Anticommuting sets for a Kitaev–Γ model on a triangle with a tail

Each site has a spin ½ with Pauli matrices X, Y, Z, and a string is a product of these. Enclose the lowest eigenvalue E₀ of
  (a) H = −2X₁X₂ − 2Z₁Z₃ − 2Y₂Y₃ − 2X₃X₄ + 2Y₁Z₂ + 2Z₁Y₂ − X₁Y₃ − Y₁X₃ − X₂Z₃ − Z₂X₃ + 2Y₃Z₄ + 2Z₃Y₄
  (b) H = −2X₁X₂ − 2Y₁Y₃ − 2Z₂Z₃ − 4X₃X₄ + 2Y₁Z₂ + 2Z₁Y₂ − X₁Z₃ − Z₁X₃ − X₂Y₃ − Y₂X₃ + 2Y₃Z₄ + 2Z₃Y₄

Bounds are rounded outwards (lower ones down, upper ones up). Percentages come from the rounded numbers as printed.

(a) Giving each term its own lowest eigenvalue, E₀ ≥ −20. These terms anticommute:
  X₁X₂ with Z₁Z₃, Y₂Y₃, Y₁X₃, Z₂X₃
  Z₁Z₃ with Y₂Y₃, X₃X₄, Y₁Z₂, Z₂X₃, Y₃Z₄
  Y₂Y₃ with X₃X₄, Y₁Z₂, Y₁X₃, Z₃Y₄
  X₃X₄ with X₁Y₃, X₂Z₃
  Y₁Z₂ with X₁Y₃, X₂Z₃
  Z₁Y₂ with X₁Y₃, Y₁X₃, X₂Z₃, Z₂X₃
  X₁Y₃ with X₂Z₃, Z₂X₃, Z₃Y₄
  Y₁X₃ with X₂Z₃, Y₃Z₄, Z₃Y₄
  X₂Z₃ with Y₃Z₄
  Z₂X₃ with Y₃Z₄, Z₃Y₄
A sum Σ aP of mutually anticommuting strings squares to Σ a², so it is at least −√(Σ a²). Splitting the terms into such groups,
  2Z₁Y₂ − Z₂X₃ − X₁Y₃ ≥ −√(4 + 1 + 1) = −√6
  −Y₁X₃ − X₂Z₃ + 2Y₃Z₄ ≥ −√(1 + 1 + 4) = −√6
  −2Z₁Z₃ − 2Y₂Y₃ − 2X₃X₄ ≥ −√(4 + 4 + 4) = −2√3
  −2X₁X₂ + 2Y₁Z₂ + 2Z₃Y₄ ≥ −6 (term by term)
and E₀ ≥ −6 − 2√3 − 2√6 ≥ −14.3631.

Putting a = ⟨P⟩ gives Σ⟨P⟩² ≤ 1 on any such set. These inequalities can be added with weights, even where the sets overlap. The weighted sets
  1 × {Z₁Y₂, Y₁X₃, X₂Z₃}
  2 × {Y₁Z₂, X₁Y₃, X₂Z₃}
  1 × {Z₁Y₂, X₁Y₃, Z₂X₃}
  2 × {X₁X₂, Z₁Z₃, Y₂Y₃}
  2 × {Z₁Z₃, Y₂Y₃, X₃X₄}
  2 × {Z₁Z₃, Z₂X₃, Y₃Z₄}
  2 × {Y₂Y₃, Y₁X₃, Z₃Y₄}
add up to 2⟨X₁X₂⟩² + 6⟨Z₁Z₃⟩² + 6⟨Y₂Y₃⟩² + 2⟨X₃X₄⟩² + 2⟨Y₁Z₂⟩² + 2⟨Z₁Y₂⟩² + 3⟨X₁Y₃⟩² + 3⟨Y₁X₃⟩² + 3⟨X₂Z₃⟩² + 3⟨Z₂X₃⟩² + 2⟨Y₃Z₄⟩² + 2⟨Z₃Y₄⟩² ≤ 12. By Cauchy–Schwarz, with each squared coupling divided by its coefficient in that sum,
  ⟨H⟩² ≤ 12·(4/2 + 4/6 + 4/6 + 4/2 + 4/2 + 4/2 + 1/3 + 1/3 + 1/3 + 1/3 + 4/2 + 4/2) = 176,
so E₀ ≥ −4√11 ≥ −13.2665.

For an upper bound, start from the state with X₁X₂ = 1, Y₁Z₂ = Y₃Z₄ = Z₃Y₄ = −1. With c = cos θ and s = sin θ, U = exp(iθG/2) has U†PU = cP + i·sPG if P anticommutes with G. Apply U in turn for
  G = Y₂X₃Y₄, c₁ = 24/25, s₁ = −7/25
  G = Z₁X₃Z₄, c₂ = 40/41, s₂ = 9/41
Only products of the fixed strings have nonzero means in the starting state, so ⟨X₁X₂⟩ = ⟨X₃X₄⟩ = c₁c₂ = 192/205, ⟨Z₁Z₃⟩ = s₂ = 9/41, ⟨Y₂Y₃⟩ = −s₁c₂ = 56/205, ⟨Y₁Z₂⟩ = −c₁c₂ = −192/205, ⟨Z₁Y₂⟩ = −1, ⟨X₁Y₃⟩ = ⟨Y₁X₃⟩ = ⟨X₂Z₃⟩ = ⟨Z₂X₃⟩ = 0, ⟨Y₃Z₄⟩ = −c₂ = −40/41, ⟨Z₃Y₄⟩ = −c₁ = −24/25. This gives ⟨H⟩ = −2·(192/205) − 2·(9/41) − 2·(56/205) − 2·(192/205) + 2·(−192/205) + 2·(−1) + 2·(−40/41) + 2·(−24/25) ≤ −12.4760.

Hence −13.2665 ≤ E₀ ≤ −12.4760, a gap of 6.3% of the trial energy's depth below the spectrum's mean (at 0). Numerically (uncertified) E₀ ≈ −12.7043, so the lower bound has 71% of the slack. In the numerical ground state the sets have Σ⟨P⟩² ≈ 0.96, 0.88, 0.96, 0.99, 0.96, 0.98, 0.98. Equality in the bound would need, among other things, ⟨Y₁X₃⟩ ≈ 0.30, ⟨Z₂X₃⟩ ≈ 0.30 and ⟨X₁Y₃⟩ ≈ 0.30, where that state has 0.04, 0.04 and 0.18.

(b) Term by term, E₀ ≥ −22. These terms anticommute:
  X₁X₂ with Y₁Y₃, Z₂Z₃, Z₁X₃, Y₂X₃
  Y₁Y₃ with Z₂Z₃, X₃X₄, Z₁Y₂, Y₂X₃, Z₃Y₄
  Z₂Z₃ with X₃X₄, Z₁Y₂, Z₁X₃, Y₃Z₄
  X₃X₄ with X₁Z₃, X₂Y₃
  Y₁Z₂ with X₁Z₃, Z₁X₃, X₂Y₃, Y₂X₃
  Z₁Y₂ with X₁Z₃, X₂Y₃
  X₁Z₃ with X₂Y₃, Y₂X₃, Y₃Z₄
  Z₁X₃ with X₂Y₃, Y₃Z₄, Z₃Y₄
  X₂Y₃ with Z₃Y₄
  Y₂X₃ with Y₃Z₄, Z₃Y₄
Grouping the terms,
  −Z₁X₃ − X₂Y₃ + 2Z₃Y₄ ≥ −√(1 + 1 + 4) = −√6
  −Y₂X₃ − X₁Z₃ + 2Y₃Z₄ ≥ −√(1 + 1 + 4) = −√6
  −2Z₂Z₃ − 2Y₁Y₃ − 4X₃X₄ ≥ −√(4 + 4 + 16) = −2√6
  −2X₁X₂ + 2Y₁Z₂ + 2Z₁Y₂ ≥ −6 (term by term)
and E₀ ≥ −6 − 4√6 ≥ −15.7980.

The weighted sets
  1 × {Y₁Z₂, X₁Z₃, Y₂X₃}
  1 × {X₁X₂, Y₁Y₃, Y₂X₃}
  1 × {X₁X₂, Y₁Y₃, Z₂Z₃}
  2 × {Y₁Y₃, Z₂Z₃, Z₁Y₂}
  1 × {Y₁Z₂, Z₁X₃, X₂Y₃}
  3 × {Y₁Y₃, Z₂Z₃, X₃X₄}
  1 × {X₃X₄, X₁Z₃, X₂Y₃}
  1 × {X₁Z₃, Y₂X₃, Y₃Z₄}
  1 × {Z₂Z₃, Z₁X₃, Y₃Z₄}
  2 × {Z₁X₃, X₂Y₃, Z₃Y₄}
add up to 2⟨X₁X₂⟩² + 7⟨Y₁Y₃⟩² + 7⟨Z₂Z₃⟩² + 4⟨X₃X₄⟩² + 2⟨Y₁Z₂⟩² + 2⟨Z₁Y₂⟩² + 3⟨X₁Z₃⟩² + 4⟨Z₁X₃⟩² + 4⟨X₂Y₃⟩² + 3⟨Y₂X₃⟩² + 2⟨Y₃Z₄⟩² + 2⟨Z₃Y₄⟩² ≤ 14. By Cauchy–Schwarz,
  ⟨H⟩² ≤ 14·(4/2 + 4/7 + 4/7 + 16/4 + 4/2 + 4/2 + 1/3 + 1/4 + 1/4 + 1/3 + 4/2 + 4/2) = 685/3,
so E₀ ≥ −15.1108.

For an upper bound, start from the state with X₁X₂ = X₃X₄ = 1, Y₁Z₂ = Y₃Z₄ = −1. Apply U in turn for
  G = Y₁Z₃X₄, c₁ = 40/41, s₁ = −9/41
  G = Z₂X₃Z₄, c₂ = 40/41, s₂ = 9/41
Then ⟨X₁X₂⟩ = ⟨X₃X₄⟩ = c₁c₂ = 1600/1681, ⟨Y₁Y₃⟩ = −s₁c₂ = 360/1681, ⟨Z₂Z₃⟩ = s₂ = 9/41, ⟨Y₁Z₂⟩ = −1, ⟨Z₁Y₂⟩ = −c₁c₂ = −1600/1681, ⟨X₁Z₃⟩ = ⟨Z₁X₃⟩ = ⟨X₂Y₃⟩ = ⟨Y₂X₃⟩ = 0, ⟨Y₃Z₄⟩ = −c₂ = −40/41, ⟨Z₃Y₄⟩ = −c₁ = −40/41. This gives ⟨H⟩ = −2·(1600/1681) − 2·(360/1681) − 2·(9/41) − 4·(1600/1681) + 2·(−1) + 2·(−1600/1681) + 2·(−40/41) + 2·(−40/41) ≤ −14.3842.

Hence −15.1108 ≤ E₀ ≤ −14.3842, a gap of 5.1% of the trial energy's depth below the spectrum's mean (at 0). Numerically E₀ ≈ −14.5536, so the lower bound has 77% of the slack. In the ground state the sets have Σ⟨P⟩² ≈ 0.98, 0.95, 0.99, 0.97, 0.98, 0.97, 0.92, 0.96, 0.99, 0.96. Equality in the bound would need, among other things, ⟨Y₂X₃⟩ ≈ 0.31, ⟨Z₁X₃⟩ ≈ 0.23 and ⟨X₁Z₃⟩ ≈ 0.31, where that state has 0.03, 0.03 and 0.14.